Choosing N-representability conditions beyond P, Q and G: 9 electrons in 8 orbitals of NiB at 3.80 Å

NiB, with its nuclei 3.80 Å apart along z. We keep 9 electrons in 8 localized ROHF/def2-TZVP orbitals of the quartet, and freeze the other 24. Filled in the mean field: 1 = s(B), 2 = dxz(Ni), 3 = dz²(Ni). Half filled: 4 = s(Ni), 5 = dxy(Ni), 6 = py(B). Empty: 7 = pz(B), 8 = px(B).

H = Σ h_pq E_pq + ½ Σ (pq|rs)(E_pq E_rs − δ_qr E_ps), where E_pq = a_p†a_q + b_p†b_q, and a and b annihilate up and down electrons. Our bounds are for this finite model, defined by these rounded integrals, with h_pq = h_qp, (pq|rs) = (qp|rs) = (rs|pq) and all others zero. All energies are in millihartree.
h11 = −2184, h22 = −4793, h33 = −4757, h44 = −2386, h55 = −4760, h66 = −1908, h77 = −1998, h88 = −1937, h13 = 12, h14 = −33, h17 = 131, h28 = 25, h34 = −14, h37 = −72, h47 = −67
(11|11) = 458, (11|22) = 140, (11|33) = 141, (11|44) = 144, (11|55) = 139, (11|66) = 436, (11|77) = 447, (11|88) = 451, (22|22) = 948, (22|33) = 895, (22|44) = 348, (22|55) = 891, (22|66) = 137, (22|77) = 152, (22|88) = 137, (33|33) = 942, (33|44) = 348, (33|55) = 877, (33|66) = 137, (33|77) = 153, (33|88) = 138, (44|44) = 267, (44|55) = 350, (44|66) = 140, (44|77) = 151, (44|88) = 141, (55|55) = 979, (55|66) = 135, (55|77) = 150, (55|88) = 136, (66|66) = 446, (66|77) = 411, (66|88) = 415, (77|77) = 470, (77|88) = 426, (88|88) = 480
(14|14) = 4, (16|16) = 92, (17|17) = 93, (18|18) = 95, (23|23) = 25, (24|24) = 7, (25|25) = 36, (34|34) = 7, (35|35) = 42, (37|37) = 1, (45|45) = 6, (46|46) = 1, (47|47) = 10, (48|48) = 1, (67|67) = 23, (68|68) = 24, (78|78) = 24
(11|13) = 1, (11|14) = −17, (11|17) = −4, (11|28) = 1, (11|34) = 4, (11|37) = −5, (11|47) = −42, (22|13) = −4, (22|14) = 12, (22|17) = −21, (22|28) = −7, (22|34) = 2, (22|37) = 20, (22|47) = 35, (33|13) = −4, (33|14) = 12, (33|17) = −21, (33|28) = −7, (33|34) = 3, (33|37) = 22, (33|47) = 35, (44|14) = 8, (44|17) = −19, (44|28) = −1, (44|37) = 4, (44|47) = 19, (55|13) = −4, (55|14) = 11, (55|17) = −20, (55|28) = −7, (55|34) = −1, (55|37) = 19, (55|47) = 36, (66|14) = −16, (66|17) = −3, (66|28) = 1, (66|34) = 3, (66|37) = −5, (66|47) = −38, (77|13) = 1, (77|14) = −15, (77|17) = −4, (77|28) = 1, (77|34) = 4, (77|37) = −5, (77|47) = −44, (88|14) = −17, (88|17) = −3, (88|28) = 2, (88|34) = 3, (88|37) = −5, (88|47) = −39
(13|17) = −2, (14|17) = −13, (14|47) = 3, (16|46) = −5, (16|67) = −1, (17|34) = −1, (17|47) = −4, (18|24) = 1, (18|48) = −6, (18|78) = −1, (23|24) = 1, (23|27) = 1, (24|27) = 1, (28|47) = −1, (34|37) = 1, (34|47) = −1, (35|45) = −2, (35|57) = 1, (37|47) = 2, (45|57) = 1, (46|67) = −3, (48|78) = −3

How cheaply can we bound the energy E of the lowest quartet to within 5? The variational 2-RDM (two-electron reduced density matrix) lower bound, or bootstrap, is a semidefinite program. Its unknowns are the one- and two-body moments (expectation values), and it minimizes ⟨H⟩ under conditions that the true state meets. The moments that it finds, the minimizer, need not be those of any state. They can be taken real, and averaged over spin rotations and the changes of orbitals' signs that leave H unchanged. For an open shell, averaging over rotations makes the program smaller but the bound weaker. We start with the sum rules ⟨N⟩ = 9, ⟨E_pq N⟩ = 9⟨E_pq⟩ and ⟨S²⟩ = 15/4, and with ⟨O†O⟩ ≥ 0 for every O that removes two electrons (the P condition), adds two (Q) or moves one (G). At each step we try further conditions, going on to larger ones, up to a limit, if none gains much. We shortlist them by their results, and from that list keep the cheapest that meets the target, or else the cheapest that gains at least half as much as the best.

For orbital 1, say, α1 = a1†a1, β1 = b1†b1, α1′ = 1 − α1, n1 = E11, m1 = 2 − n1, q1 = n1 − 1, S1 is its spin, and z1 and s1 project on zero and single occupation. A configuration lists the number of electrons in each orbital. The upper bound comes from a truncated configuration-interaction (CI) trial state, here CI in the configurations 22211100, 02211102 and 02211120, at −18206.87. Its main configurations, with their weights rounded down, are 22211100 94.8%, 02211102 2.7%, 02211120 2.4%. We build several such states with the help of full CI, which is affordable here, and pick one with a small error. Full CI also guides the search, by showing how much is left to gain. Numbers are computed in floating point unless they are called proved. Proved bounds are rounded outwards. Unproved energies and gains can be off by 1 in their last digit, as we round them so that they add up. Working uses the printed numbers, an expectation value given without working uses the unrounded moments, and a 0 may be a small number rounded.

Step 1. P, Q and G give −18231.52, which leaves a gap of 24.65. We show a few of the moments, rounded, in units of 10⁻³. We mostly pick ones that differ a lot from the trial state's, or that a test below depends on.
moment | meaning | trial state | minimizer
q6 | excess electrons in py(B) | 0 | −418
s6 | py(B) singly occupied | 1000 | 546
z1 | s(B) empty | 51 | 109
m2q5 | holes in dxz(Ni) times excess electrons in dxy(Ni) | 0 | 6
m3q5 | holes in dz²(Ni) times excess electrons in dxy(Ni) | 0 | 274
S1·S6 | spin correlation of s(B) and py(B) | 0 | 45
E61² | a pair from s(B) to py(B) | 0 | −250
Against the trial state, the minimizer changes the terms of H that move no electrons by +26.2. Among the others, it saves most on moving a pair from s(B) to py(B) (−23.0), then an electron from s(Ni) to pz(B) (−22.8).

Erdahl's T1 condition is ⟨O†O + OO†⟩ ≥ 0 for any sum O of products of three annihilators. The three-body terms cancel. T2 is like T1, but for products of a creator followed by two annihilators. The negative eigenvalues of the whole T1 matrix, over spin orbitals, add up to −624 in those units, with most weight on products of the orbitals 178 (12%), 457 (11%), 168 (10%) and 347 (8%). Those of T2 add up to −2571, led by 4†17 (6%), 7†47 (6%), 1†16 (5%) and 5†47 (5%).

To find the numbered tests, we scan thousands of simple inequalities at the minimizer, and pick a few that it breaks, favouring short ones with a large estimated gain.

(1) The spin of py(B) can couple to s(B) only while that holds one electron, and S1·S6 is −¾ in a singlet and ¼ in a triplet. So S1·S6 ≤ ¼ s1.
⟨¼ s1 − S1·S6⟩ = ¼(13) − 45 ≈ −42, which is impossible. The trial state gives 0.

(2) X = m2 + m3 − q5, or 5 less the electrons in dxz(Ni), dz²(Ni) and dxy(Ni), takes integer values, so X² ≥ X.
⟨X⟩ = ⟨m2 + m3 − q5⟩ = 7 + 385 − 210 = 182
⟨X²⟩ = ⟨1 + m2 + m3 + 2 z2 + 2 z3 − s5 + 2 m2m3 − 2 m2q5 − 2 m3q5⟩ = 1000 + 7 + 385 + 2(0) + 2(0) − 790 + 2(0) − 2(6) − 2(274) = 42
⟨½X(X − 1)⟩ = ½(42) − ½(182) = −70, which is impossible. The trial state gives 0.

Braces limit O to some orbitals. Three sets in braces give the orbitals for each of O's three factors. Doublet or quartet limits O to that spin. We can ask that a few orbitals have a positive reduced density matrix, with only the electron numbers and spins that the other orbitals can complete. Its higher moments are new unknowns, shared with any other condition on those orbitals.
A condition's cost is its number of Lagrange multipliers: one for an equation or inequality, and r(r + 1)/2 for each spin block with r rows, which makes 6304 for P, Q and G. Its least eigenvalue is that of its matrix at the current minimizer, in the moments' units, with a row for each distinct product of operators. Its gain is the rise in the bound when we add it and solve again. A density matrix has a row for each allowed state. Higher moments are chosen to make the least eigenvalue as large as possible, even where kept conditions share them.
To search for good orbitals for a type of condition, we estimate the gains of many choices, solve with up to three of the most promising, and list the best. Other candidates may just take the orbitals of a numbered test. In all we solve with 12 conditions, and list 8.
condition | cost | least eigenvalue | gain
(1) alone | 1 | – | 1.37
(2) alone | 1 | – | 7.95
density matrix of {1,6} | 15 | −21 | 2.44
T1 on {1,6,8} | 37 | −28 | 0.69
T1 on {1}{7,8}{4,6,7,8} | 93 | −28 | 2.77
density matrix of {1,6,7} | 104 | −5.2 | 6.36
doublet T2 on {1}†{1,4,7}{1,4,6,8} | 210 | −53 | 9.49
quartet T2 on {1,4,7,8} | 300 | −31 | 0.40
We keep (2) alone, and the gap falls to 16.70.

Step 2.
moment | meaning | trial state | minimizer
q6 | excess electrons in py(B) | 0 | −441
s6 | py(B) singly occupied | 1000 | 523
z1 | s(B) empty | 51 | 104
m1q4 | holes in s(B) times excess electrons in s(Ni) | 0 | −64
E61² | a pair from s(B) to py(B) | 0 | −251

The negative eigenvalues of T1 add up to −530, led by 457 (16%), 167 (10%), 168 (10%) and 178 (8%). Those of T2 add up to −1921, led by 1†16 (6%), 7†47 (5%), 7†57 (5%) and 1†15 (5%).

(3) An orbital that is empty or doubly occupied acts as a spin ½ (Anderson's pseudospin), which adding a pair flips. W = ¼[(n1 − 1)(n4 − 1) + (E14² + E41²)] is a product of the pseudospins of s(B) and s(Ni). It is ¼ or −¾ if neither is singly occupied, and otherwise 0. So W ≤ ¼(1 − s4).
⟨¼(1 − s4) − W⟩ = ⟨¼ − ¼ q4 − ¼ s4 + ¼ m1q4 − ½ E41²⟩ = 250 − ¼(21) − ¼(962) + ¼(−64) − ½(8) = −15.75, which is impossible. The trial state gives 0.

(4) W = 2 S1·S3 − 3 S1·S6 vanishes unless s(B) has an unpaired electron. If only orbital 3 has one too, W ≥ −3/2, and if only 6 has, W ≥ −¾. If both have, W is −¼ in the quartet and ¼ ± ½√19 in the doublets. So, rounding down, W ≥ −2 s1.
⟨2 s1 + 2 S1·S3 − 3 S1·S6⟩ = 2(10) + 2(0) − 3(40) = −100, which is impossible. The trial state gives 0.

We solve with 14 conditions, and list 9.
condition | cost | least eigenvalue | gain
(4) alone | 1 | – | 0.56
(3) alone | 1 | – | 0.56
density matrix of {1,3,6} | 104 | −4.6 | 2.00
density matrix of {1,6,8} | 104 | −4.6 | 8.48
doublet T2 on {1}†{1,4,7}{1,4,6,8} | 210 | −49 | 8.36
T1 on {4,5,6,7} | 220 | −46 | 0.53
quartet T2 on {1,4,6,7} | 300 | −24 | 0.30
doublet T2 on {1,7}†{1,7}{4,6,7,8} | 465 | −49 | 9.20
T1 on {1,4}{4,5,8}{4,6,7} | 513 | −47 | 1.89
We keep the density matrix of {1,6,8}, and the gap falls to 8.22.

Step 3. The unit is now 10⁻⁴.
moment | meaning | trial state | minimizer
q6 | excess electrons in py(B) | 0 | −5255
s6 | py(B) singly occupied | 10000 | 4091
z1 | s(B) empty | 512 | 911
S1·S7 | spin correlation of s(B) and pz(B) | 0 | 389
E61² | a pair from s(B) to py(B) | 0 | −2601

The negative eigenvalues of T1 add up to −4777, led by 457 (17%), 178 (13%), 158 (11%) and 167 (9%). Those of T2 add up to −16009, led by 1†15 (7%), 1†17 (7%), 1†14 (5%) and 5†47 (5%).

(5) X = β1′ + β7 − α1′ takes integer values, so X(X − 1) ≥ 0.
⟨½X(X − 1)⟩ = ⟨α1′ − α1′β1′ − α1′β7 + β1′β7⟩ = 969 − 911 − 678 + 419 = −201, which is impossible. The trial state gives 0.

We solve with 11 conditions, and list 7.
condition | cost | least eigenvalue | gain
T1 on {7}{8}{1,4} | 13 | −310 | 1.59
(5) for every choice of orbitals | 56 | – | 1.78
density matrix of {1,4,7} | 104 | −48 | 3.36
T1 on {1,4,7,8} | 220 | −315 | 1.85
doublet T2 on {1,4,7}†{1,4}{4,7} | 231 | −513 | 3.00
quartet T2 on {1,4,6,7} | 300 | −6.3 | 0.01
doublet T2 on {1,7}†{1,7}{4,6,7,8} | 465 | −512 | 2.67
We keep the density matrix of {1,4,7}, and the gap falls to 4.86.

T2′ extends T2 by letting each of its two squares add its own single annihilators, on any of the same orbitals, to O.
These three additions cost 209, and meet the target. Leaving out each addition in turn would lose 6.41, 9.35 and 3.36. For comparison, P, Q and G would leave 20.61 with all of T1 at a cost of 15792, or 9.67 with all of T2′ at a cost of 164856.

For the member of the multiplet with Sz = S, which S₊ annihilates, instead of the average over rotations, P, Q and G alone would cost 18200 and leave an energy gap of 6.16.

For the conditions that we kept, the Lagrange multipliers write H as a constant plus terms with nonnegative expectation values (a sum-of-squares certificate, too long to print). Rounding them and the trial state, checking in exact arithmetic and rounding the result outwards proves −18211.73 ≤ E ≤ −18206.87.
Evaluating the certificate in the trial state shows where the remaining gap is, rounded so as to add up: 0.90 in P, 2.03 in Q, 1.58 in G, 0.03 in the density matrix of {1,6,8} and 0.32 in the density matrix of {1,4,7}. The other condition has under 0.01. Full CI gives −18207.77, so 0.90 of the gap is the trial state's own error.